Blume–Capel model on the bcc lattice, with J₁, J₂, J₃, J₄, h and D

The infinite bcc lattice consists of the integer points (x, y, z) with all three coordinates even or all odd, with metric R² = x² + y² + z². Each site has a spin S = 0 or ±1, and H = Σ J SᵢSⱼ + Σ D Sᵢ² − Σ h Sᵢ, counting each pair once, with couplings labelled by symmetry class.

class | R² | example | pairs per site
1 | 3 | (0,0,0) to (1,1,1) | 4
2 | 4 | (0,0,0) to (2,0,0) | 3
3 | 8 | (0,0,0) to (2,2,0) | 6
4 | 11 | (0,0,0) to (3,1,1) | 12

Bound the ground-state energy per site, E₀, for (J₁, J₂, J₃, J₄, h, D) = (6, 3, 2, 1, 60, 24), (3, 1, 1, 1, 40, 6), (3, 1, 1, 1, 30, 5) and (5, −1, 1, 1, 50, 8).

With spatial averages M = ⟨S⟩, Q = ⟨S²⟩ and C = ⟨SᵢSⱼ⟩, the energy per site is E = 4J₁C₁ + 3J₂C₂ + 6J₃C₃ + 12J₄C₄ − hM + DQ. An inequality that holds in every state of a small cluster can be averaged over all the cluster's symmetry images. That makes it a linear constraint on these moments in any configuration, periodic or not. Below, a, b, c, … are the values on a cluster's sites, in order, and brackets give the classes of their pairs. Each step adds a constraint that the last optimum violates, and minimizes E again. The steps were picked from a wider search, with the final certificate known.

For (6, 3, 2, 1, 60, 24), E = −60M + 24Q + 24C₁ + 9C₂ + 12C₃ + 12C₄. Term by term, E ≥ −117 at the moments (M, Q, C₁, C₂, C₃, C₄) = (1, 0, −1, −1, −1, −1).
On the site a (0,0,0), the integer N = a has ⟨N⟩ = M and ⟨N²⟩ = Q, so N(N−1) ≥ 0 gives L₁ = −M + Q ≥ 0. It was −1 at the last optimum; now linear programming gives E ≥ −93 at (1, 1, −1, −1, −1, −1).
On (0,0,0), (1,1,1) [in class 1], (a+b−1)(a+b−2) ≥ 0 gives L₂ = 1 − 3M + Q + C₁ ≥ 0. It was −2; now E ≥ −57 at (0, 0, −1, −1, −1, −1).
On (0,0,0), (3,1,1) [in class 4], (a+b)(a+b−1) ≥ 0 gives L₃ = −M + Q + C₄ ≥ 0. It was −1; now E ≥ −49 at (1/3, 1, −1, −1, −1, −2/3).
On the sites of L₂, (a+b)(a+b−1) ≥ 0 gives L₄ = −M + Q + C₁ ≥ 0. It was −1/3; now E ≥ −45 at (1/2, 1, −1/2, −1, −1, −1/2).
On (0,0,0), (2,2,0) [in class 3], (a+b)(a+b−1) ≥ 0 gives L₅ = −M + Q + C₃ ≥ 0. It was −1/2; now E ≥ −39 at (1/2, 1, −1/2, −1, −1/2, −1/2).
On (0,0,0), (2,0,0) [in class 2], (a+b)(a+b−1) ≥ 0 gives L₆ = −M + Q + C₂ ≥ 0. It was −1/2; now E ≥ −69/2 at (1/2, 1, −1/2, −1/2, −1/2, −1/2).
On the rhombus a (1,−1,−1), b (0,0,0), c (2,0,0), d (1,1,1) [ab, ac, bd, cd in class 1; bc in 2; ad in 3], N = a+b+c+d has ⟨N⟩ = 4M and ⟨N²⟩ = 4Q + 8C₁ + 2C₂ + 2C₃, so (N−1)(N−2) ≥ 0 gives L₇ = 1 − 6M + 2Q + 4C₁ + C₂ + C₃ ≥ 0. It was −3; now E ≥ −141/8 at (7/8, 1, 5/8, −1/8, −1/8, −1/8).
On a (0,0,0), b (2,0,0), c (0,2,0), d (3,1,1), e (1,3,1), f (0,0,2), g (1,1,3) [bd, ce, fg in 1; ab, ac, af in 2; bc, bf, cf, de, dg, eg in 3; ad, ae, ag, be, bg, cd, cg, df, ef in 4], N = a+b+c+d+e+f+g has ⟨N⟩ = 7M and ⟨N²⟩ = 7Q + 6C₁ + 6C₂ + 12C₃ + 18C₄, so (N−2)(N−3) ≥ 0 gives L₈ = 6 − 35M + 7Q + 6C₁ + 6C₂ + 12C₃ + 18C₄ ≥ 0. It was −147/8; now E ≥ −42/5 at (3/10, 3/10, 0, 0, 1/5, 0).
On the octahedron a (1,1,−1), b (0,0,0), c (2,0,0), d (0,2,0), e (2,2,0), f (1,1,1), add these lines, whose means follow the arrows:
  −3(b + c + d + e) − 5(a + f) → −22M
  2(a² + f²) + b² + c² + d² + e² → 8Q
  2(ab + ac + ad + ae + bf + cf + df + ef) → 16C₁
  3af + bc + bd + ce + de → 7C₂
  be + cd → 2C₃
Over 3⁶ states the least sum is −3, so L₉ = 3 − 22M + 8Q + 16C₁ + 7C₂ + 2C₃ ≥ 0. It was −4/5; now E ≥ −33/4 at (3/8, 3/8, 0, 1/4, 1/4, 0).
The certificate is E + 33/4 = (261/32)L₁ + (3/16)L₃ + (33/16)L₄ + (15/4)L₇ + (21/32)L₈ + (3/16)L₉, in which no term is negative. From above, a search of periodic cells suggests S = +1 at (0,0,0), (2,0,0), (0,2,0); otherwise S = 0, with periods (2,2,2), (2,−2,2), (−2,2,2) (8-site cell). Per cell SᵢSⱼ sums to 0 over 32, 6 over 24, 12 over 48 and 0 over 96 pairs, which matches the optimum, so E₀ = −33/4.
Relative to the ordering energy (a uniformly random configuration’s energy minus this one’s), 16 + 33/4 = 97/4, the gap went 448%, 349%, 201%, 168%, 152%, 127%, 108%, 39%, 0.62%, 0, and dropping one constraint reopens it to 7.5% (L₁), 0.069% (L₃), 0.45% (L₄), 6.4% (L₇), 39% (L₈) or 0.62% (L₉). The simpler choice of S = +1 where x ≡ 0 mod 2; otherwise S = 0 (2-site cell) has moments (1/2, 1/2, 0, 1/2, 1/2, 0), so the certificate's nonzero terms are L₈ = 1 and L₉ = 1/2, and it lies (21/32)·1 + (3/16)·(1/2) = 3/4 above the lower bound.

For (3, 1, 1, 1, 40, 6), E = −40M + 6Q + 12C₁ + 3C₂ + 6C₃ + 12C₄. With L₁ to L₉, E ≥ −1249/71 at (37/71, 1, −31/71, 1, 62/71, −34/71).
On the sites of L₃, −a − b + ab ≥ −1 in all 3² states, so L₁₀ = 1 − 2M + C₄ ≥ 0. It was −37/71; now E ≥ −751/53 at (37/53, 1, 5/53, 1, −10/53, 21/53).
On the octahedron a (1,1,−1), b (2,0,0), c (0,2,0), d (1,−1,1), e (−1,1,1), f (0,0,2) [ab, ac, bd, ce, df, ef in 1; ad, ae, bc, bf, cf, de in 3; af, be, cd in 4], N = a+b+c+d+e+f has ⟨N⟩ = 6M and ⟨N²⟩ = 6Q + 12C₁ + 12C₃ + 6C₄, so (N−2)(N−3) ≥ 0 gives L₁₁ = 1 − 5M + Q + 2C₁ + 2C₃ + C₄ ≥ 0. It was −68/53; now E ≥ −145/11 at (1/11, 1, −10/11, 7/11, 6/11, −9/11).
On a (1,1,−1), b (0,0,0), c (2,0,0), d (0,2,0), e (1,−1,1), f (−1,1,1), g (1,1,1), k (0,0,2) [ab, ac, ad, be, bf, bg, ce, cg, df, dg, ek, fk, gk in 1; ag, bc, bd, bk, eg, fg in 2; ae, af, cd, ck, dk, ef in 3; ak, cf, de in 4], N = a+b+c+d+e+f+g+k has ⟨N⟩ = 8M and ⟨N²⟩ = 8Q + 26C₁ + 12C₂ + 12C₃ + 6C₄, so (N−2)(N−3) ≥ 0 gives L₁₂ = 3 − 20M + 4Q + 13C₁ + 6C₂ + 6C₃ + 3C₄ ≥ 0. It was −2; now E ≥ −1607/126 at (25/63, 38/63, −4/21, 19/42, 61/126, −13/63).
On (0,0,0), (3,1,1), (1,3,1) [bc in 3; ab, ac in 4], −5a − 3b − 3c + 3a² + b² + c² + 4ab + 4ac + 2bc ≥ −2 in all 3³ states, so L₁₃ = 2 − 11M + 5Q + 2C₃ + 8C₄ ≥ 0. It was −2/63; now E ≥ −51/4 at (27/67, 81/134, −12/67, 119/268, 129/268, −13/67).
The certificate is E + 51/4 = (3/2)L₇ + (71/8)L₁₀ + (11/8)L₁₁ + (1/4)L₁₂ + (1/8)L₁₃. Take S = −1 at (0,0,0); S = 0 at (2,0,0), (0,2,0), (0,0,2); otherwise S = +1, with periods (2,2,2), (2,−2,2), (−2,2,2) (8-site cell). Per cell SᵢSⱼ sums to −8 over 32, 12 over 24, 24 over 48 and −24 over 96 pairs, and the moments are (3/8, 5/8, −1/4, 1/2, 1/2, −1/4), so E₀ = −51/4.
Relative to the ordering energy, 4 + 51/4 = 67/4, the gap went 29%, 8.5%, 2.6%, 0.024%, 0, and dropping one constraint reopens it to 0.41% (L₇), 24% (L₁₀), 8.5% (L₁₁), 2.6% (L₁₂) or 0.024% (L₁₃). The simpler choice of S = +1 where x ≡ 0 mod 2; otherwise S = 0 (2-site cell) has moments (1/2, 1/2, 0, 1/2, 1/2, 0), so the certificate's nonzero term is L₁₂ = 1, and it lies (1/4)·1 = 1/4 above the lower bound.

For (3, 1, 1, 1, 30, 5), E = −30M + 5Q + 12C₁ + 3C₂ + 6C₃ + 12C₄. With L₁ to L₁₃, E ≥ −13 at (0, 1, −1, 1, 1/2, −1).
On (0,0,0), (2,2,0), (1,1,1) [ac, bc in 1; ab in 3], −a − b − 2c + 2c² + ab + 2ac + 2bc ≥ −1 in all 3³ states, so L₁₄ = 1 − 4M + 2Q + 4C₁ + C₃ ≥ 0. It was −1/2; now E ≥ −197/16 at (0, 1, −7/8, 35/48, 1/2, −1).
On the tetrahedron a (3,1,−1), b (0,0,0), c (0,2,0), d (3,1,1) [ad, bc in 2; ab, ac, bd, cd in 4], N = a+b+c+d has ⟨N⟩ = 4M and ⟨N²⟩ = 4Q + 4C₂ + 8C₄, so N(N−1) ≥ 0 gives L₁₅ = −M + Q + C₂ + 2C₄ ≥ 0. It was −13/48; now E ≥ −1787/149 at (7/149, 1, −119/149, 128/149, 57/149, −135/149).
On a (1,−1,−1), b (−1,1,−1), c (0,0,0), d (2,0,0), e (0,2,0), f (−1,−1,1), g (1,1,1), k (0,0,2) [ac, ad, bc, be, cf, cg, dg, eg, fk, gk in 1; cd, ce, ck in 2; ab, af, ag, bf, bg, de, dk, ek, fg in 3; ae, ak, bd, bk, df, ef in 4], N = a+b+c+d+e+f+g+k has ⟨N⟩ = 8M and ⟨N²⟩ = 8Q + 20C₁ + 6C₂ + 18C₃ + 12C₄, so (N−1)(N−2) ≥ 0 gives L₁₆ = 1 − 12M + 4Q + 10C₁ + 3C₂ + 9C₃ + 6C₄ ≥ 0. It was −442/149; now E ≥ −1103/101 at (67/505, 1, −416/505, 304/505, 417/505, −371/505).
On the sites of L₂, −a − b + ab ≥ −1 in all 3² states, so L₁₇ = 1 − 2M + C₁ ≥ 0. It was −9/101; now E ≥ −85/8 at (1/8, 7/8, −3/4, 3/4, 3/4, −3/4).
The certificate is E + 85/8 = (5/8)L₃ + (43/8)L₁₀ + (3/8)L₁₄ + (9/8)L₁₅ + (5/8)L₁₆ + (17/4)L₁₇. Take S = 0 at (0,0,0); S = −1 at (2,0,0), (0,2,0), (0,0,2); otherwise S = +1, with periods (2,2,2), (2,−2,2), (−2,2,2) (8-site cell). Per cell SᵢSⱼ sums to −24 over 32, 18 over 24, 36 over 48 and −72 over 96 pairs, which matches the optimum, so E₀ = −85/8.
Relative to the ordering energy, 10/3 + 85/8 = 335/24, the gap went 17%, 12%, 9.8%, 2.1%, 0, and dropping one constraint reopens it to 4.9% (L₁₀), 0.30% (L₁₄), 3.6% (L₁₅), 9.8% (L₁₆) or 2.1% (L₁₇). Dropping just L₃ costs nothing. As M = 1/8 − (17/8)L₃ + (17/8)L₁₀ + (9/8)L₁₄ + (3/8)L₁₅ − (1/8)L₁₆ − (13/4)L₁₇, any configuration within ε of E₀ has 1/8 − (17/5)ε ≤ M ≤ 1/8 + 3ε.

For (5, −1, 1, 1, 50, 8), E = −50M + 8Q + 20C₁ − 3C₂ + 6C₃ + 12C₄. With L₁ to L₁₇, E ≥ −45/2 at (1/4, 3/4, −1/2, 1, 1/2, −1/2).
On a (1,−1,−1), b (−2,0,0), c (0,0,0), d (0,2,0), e (1,1,1), f (0,0,2) [ac, ce, de, ef in 1; bc, cd, cf in 2; ae, bd, bf, df in 3; ab, ad, af, be in 4], N = a+b−c+d+e+f has ⟨N⟩ = 4M and ⟨N²⟩ = 6Q − 6C₂ + 8C₃ + 8C₄, so N(N−1) ≥ 0 gives L₁₈ = −2M + 3Q − 3C₂ + 4C₃ + 4C₄ ≥ 0. It was −5/4; now E ≥ −148/7 at (1/7, 6/7, −5/7, 16/21, 5/7, −5/7).
On a cluster of 5 sites, optimized weights (not listed), checked on all 3⁵ states, give L₁₉ = 12 − 55M + 25Q + 48C₁ + 12C₃ ≥ 0. It was −1/7; now E ≥ −169/8 at (1/8, 7/8, −3/4, 19/24, 3/4, −3/4).
The certificate is E + 169/8 = (7/8)L₃ + (57/8)L₁₀ + (1/2)L₁₄ + 12L₁₇ + L₁₈ + (1/8)L₁₉. Take S = 0 at (0,0,0); S = −1 at (0,2,0), (0,0,2), (0,2,2); otherwise S = +1, with periods (2,0,0), (0,4,0), (0,0,4) (8-site cell). Per cell SᵢSⱼ sums to −24 over 32, 19 over 24, 36 over 48 and −72 over 96 pairs, which matches the optimum, so E₀ = −169/8.
Relative to the ordering energy, 16/3 + 169/8 = 635/24, the gap went 5.2%, 0.067%, 0, and dropping one constraint reopens it to 1.2% (L₁₀), 0.043% (L₁₄), 9.2% (L₁₇), 4.4% (L₁₈) or 0.067% (L₁₉). Dropping just L₃ costs nothing. As Q = 7/8 + (7/8)L₃ − (7/8)L₁₀ − (3/2)L₁₄ + (1/8)L₁₉, any configuration within ε of E₀ has 7/8 − 3ε ≤ Q ≤ 7/8 + ε.

The searches whose results were kept took 1 s.